A moment bootstrap for the spinless t–V model on a chain with triangles and four sites per cell at n = 1/2

Spinless fermions move on an infinite one-dimensional lattice with sites A, B, C and D in each cell. Each cell's bonds, with the far end's cell offset in brackets, are of three types:
  α: A–B, A–D
  β: B–D
  γ: C–D, B–C(1)
Coordination numbers are 2 for A and C, and 3 for B and D.

  H = Σ_bonds [−t T_ij + V q_i q_j],

with T_ij = c†_i c_j + h.c. and q_i = n_i − ½. Here t = 1 and V = 0.5. There are n = 1/2 fermions per site, or 2 per cell, and e is the ground-state energy per site. Which families of operators raise the lower bound on e most?

Bounds on e are rounded outwards (lower ones down, upper ones up), and a tiny safety margin can shift even round values. Gaps and percentages come from the rounded bounds.

For any operators O_a, the matrix ⟨O_a† O_b⟩ is positive semidefinite. The expectation values (moments) of a ground state averaged over the symmetries of H obey this. So the least energy of all symmetric moments that do, and that have the given density, is a lower bound, which a sum of squares certifies. Sites are named by position, so B1 is site B of cell 1. The equations of motion
  [c(A0), H] = −[c(B0) + c(D0)] + 0.5 [q(B0) + q(D0)] c(A0),
  [c(B0), H] = −[c(A0) + c(D0) + c(C1)] + 0.5 [q(A0) + q(D0) + q(C1)] c(B0),
  [c(C1), H] = −[c(B0) + c(D1)] + 0.5 [q(B0) + q(D1)] c(C1)
suggest which O to try.

Positive density matrices on single bonds, kept throughout, give e ≥ −1.406251. At that optimum the amplitudes g = ⟨c†_i c_j⟩ around site B have Σg² = 3 × 0.500² ≈ 0.750, above Pauli's limit ⟨n⟩(1 − ⟨n⟩) = 0.500 × 0.500 ≈ 0.250. Operators are taken from windows: those of radius 0 to 5, counted in bonds, around the site B0 hold 1, 4, 6, 9, 12 and 14 sites. Taking as O every c_i and c†_i in the largest window gives −0.838317. With windows of radius 0, 1, 2, 3 and 5 this bound is −1.406251, −0.880520, −0.846602, −0.839305 and −0.838317.

Upper bounds come from trial states. Uncorrelated sites, filled at random, have energy 0. A Hartree–Fock state with about equal densities on equivalent sites gives e ≤ −0.751474. A matrix-product state of bond dimension 16 gives e ≤ −0.752563. A gap is the distance from a lower bound to −0.752563, relative to the energy 0.752563 gained over the uncorrelated sites.

Each round now tries every remaining family and keeps the best. One-site operators fill the window of radius 5, and the others that of radius 4, which has 14 bonds. Here a pair i, j is a bond; a triple i, j, k is any three connected sites; l is two bonds from i. Adjoints are included. The 5-site ρ is the density matrix of the sites A0 B0 C0 D0 C1. A ground state also has ⟨[H, O]⟩ = 0, which is tried for number-conserving O of low degree whose equation needs no new moments. Each entry is the rise of the rounded lower bound, in percent of the distance 0.085754 from −0.838317 to the upper bound, and 0 stands for anything under 0.05.
family | new moments at first | round 1 | round 2
{n_i, c†_i c_j} | 142 | 91.7 | 0
c_i c_j | 35 | 67.4 | 0
q_i c_j | 218 | 98.7 | kept
q_i q_j | 33 | 62.9 | 0
c†_i c_j c_k | 481 | 0 | 0.9
q_i q_j c_k | 517 | 93.0 | 0.7
c_i c_j c_k | 69 | 62.9 | 0
c†_i c_l | 57 | 0 | 0
c_i c_l | 33 | 0 | 0
q_i c_l | 198 | 5.4 | 0.7
5-site ρ | 69 | 93.2 | 0.3
⟨[H, O]⟩ = 0 | 0 | no equations | 0
Once q_i c_j is in, the gain from c†_i c_j c_k grows from 0% to 0.9%. Most of what 5-site ρ offered in round 1 is also supplied by q_i c_j. Most of what q_i q_j c_k offered in round 1 is also supplied by q_i c_j.

In the ladder each row adds to those above it. The last columns are some uncertified means at one optimum. Sums and limits use their unrounded values.
added | moments | largest matrix | seconds for this solve alone | lower bound | gap | T_ij on α | q_i q_j on α | T_ij on β | T_ij on γ | q_i q_j on γ | Σg² | Pauli's limit
bonds only | 9 | 2 | <0.1 | −1.406251 | 87% | 1.000 | −0.250 | 1.000 | 1.000 | −0.250 | 0.750 | 0.250
c_i | 36 | 14 | <0.1 | −0.838317 | 11% | 0.553 | −0.250 | 0.364 | 0.639 | −0.250 | 0.212 | 0.249
q_i c_j | 254 | 42 | 0.1 | −0.753683 | 0.15% | 0.606 | −0.096 | 0.410 | 0.584 | −0.111 | 0.219 | 0.243
c†_i c_j c_k | 1038 | 87 | 1 | −0.752904 | 0.045% | 0.607 | −0.094 | 0.411 | 0.584 | −0.107 | 0.219 | 0.243

From the bound −0.752904 after round 2, leaving out q_i c_j costs 0.085413; c_i costs 0.020566; c†_i c_j c_k costs 0.000779.

Result: −0.752904 ≤ e ≤ −0.752563, a gap of 0.045%.